Five charged spinless bosons on a sphere around a monopole

Five charged spinless bosons move on a continuous sphere of radius R = 0.2 bohr, pierced evenly by one flux quantum (all Landau levels, no Zeeman term). In units of R and ħ²/mR², and with kinetic momenta π, H = Σ½πᵢ² + ΣV over ten pairs, with V = 0.2/r along the chord r. E is the lowest level with L = 5/2.

Bounds are rounded outwards (lower ones down, upper ones up). Gaps come from the printed numbers.

Shells l = 1/2, 3/2, 5/2, 7/2, … have energies 0.25, 1.75, 4.25, 7.75, … This symmetry first occurs in the configuration (1/2)⁵, and has 1, 1, 2, 1, 2, 4, 2, … multiplets at kinetic energies 1.25, 2.75, 4.25, 5.25, 5.75, 6.75, 7.25, … So r ≤ 2 gives E ≥ 1.25 + 10 × 0.1 = 2.25.

In Legendre polynomials 1/r = ΣPₖ and r = 4/3 − (4/5)P₁ − (4/21)P₂ − … By exchange symmetry and angular momentum J, that state and the first of some other symmetries have these numbers of pairs.
pair | J | ⟨1/r⟩ = ⟨P₀⟩ + ⟨P₁⟩ + … | ⟨r⟩ | L = 5/2 | L = 3/2 | L = 7/2 | L = 1/2
(1/2)², symmetric | 1 | 1 + 1/9 = 10/9 | 56/45 | 10 | 6 | 6 | 6
(1/2)(3/2), symmetric | 1 | 1 − 2/9 + 1/5 = 44/45 | 464/315 | 0 | 3 | 0 | 15/4
(1/2)(3/2), symmetric | 2 | 1 + 2/5 + 1/25 = 36/25 | 176/175 | 0 | 1 | 4 | 1/4
For L = 5/2, first order is 1.25 + 0.2 × (11.1111), so E ≤ 3.473. Bazley's V ≥ Π(ΠV⁻¹Π)⁻¹Π, with Π projecting on this configuration, puts 1/⟨r⟩ for ⟨1/r⟩, giving 1.25 + 0.2 × (8.0357) ≈ 2.857, but the untouched levels start at 2.75, so only that much is proved.

Projecting V + c on all products under a kinetic cut leaves the others above cut − 10c. For example 1/(V + 1.8) ≈ 0.504 − 0.0408P₁ − 0.0339P₂ − 0.0290P₃ − … Against Rayleigh–Ritz there, relative to the Coulomb shift 2.11:
cut | multiplets | c | lower | upper | gap | time
4.25 | 2 | 0 | 2.955 | 3.391 | 21% | 4 ms
5.75 | 5 | 0.2 | 3.145 | 3.374 | 11% | 10 ms
8.25 | 13 | 0.4 | 3.199 | 3.366 | 7.9% | 30 ms
10.25 | 29 | 0.6 | 3.234 | 3.361 | 6.0% | 60 ms
13.25 | 60 | 0.9 | 3.258 | 3.358 | 4.7% | 0.16 s
17.25 | 140 | 1.3 | 3.276 | 3.357 | 3.8% | 0.42 s
21.75 | 294 | 1.8 | 3.289 | 3.356 | 3.2% | 2.0 s
At the last cut c = 0 would give 3.226. Altogether 3.289 ≤ E ≤ 3.356. In the trial state's main configurations, the projected (and trial) state has weight 0.959 (0.951) in (1/2)⁵, 0.036 (0.042) in (1/2)⁴(3/2), 0.004 (0.005) in (1/2)³(3/2)² and 0.001 (0.001) in (1/2)³(3/2)(5/2), and its pairs average P₁ ≈ 0.031 (0.025), P₂ ≈ −0.012 (−0.013) and P₃ ≈ −0.004 (−0.005).

The same method encloses those other symmetries' lowest levels.
symmetry | first in | first order | lowest level | against E
L = 3/2 | (1/2)⁴(3/2) | 2.75 + 0.2 × (6.6667 + 2.9333 + 1.4400) ≈ 4.958 | [4.78, 4.89] | 1.424 to 1.601 above
L = 7/2 | (1/2)⁴(3/2) | 2.75 + 0.2 × (6.6667 + 5.7600) ≈ 5.235 | [4.99, 5.10] | 1.634 to 1.811 above
L = 1/2 | (1/2)⁴(3/2) | 2.75 + 0.2 × (6.6667 + 3.6667 + 0.3600) ≈ 4.889 | [4.73, 4.84] | 1.374 to 1.551 above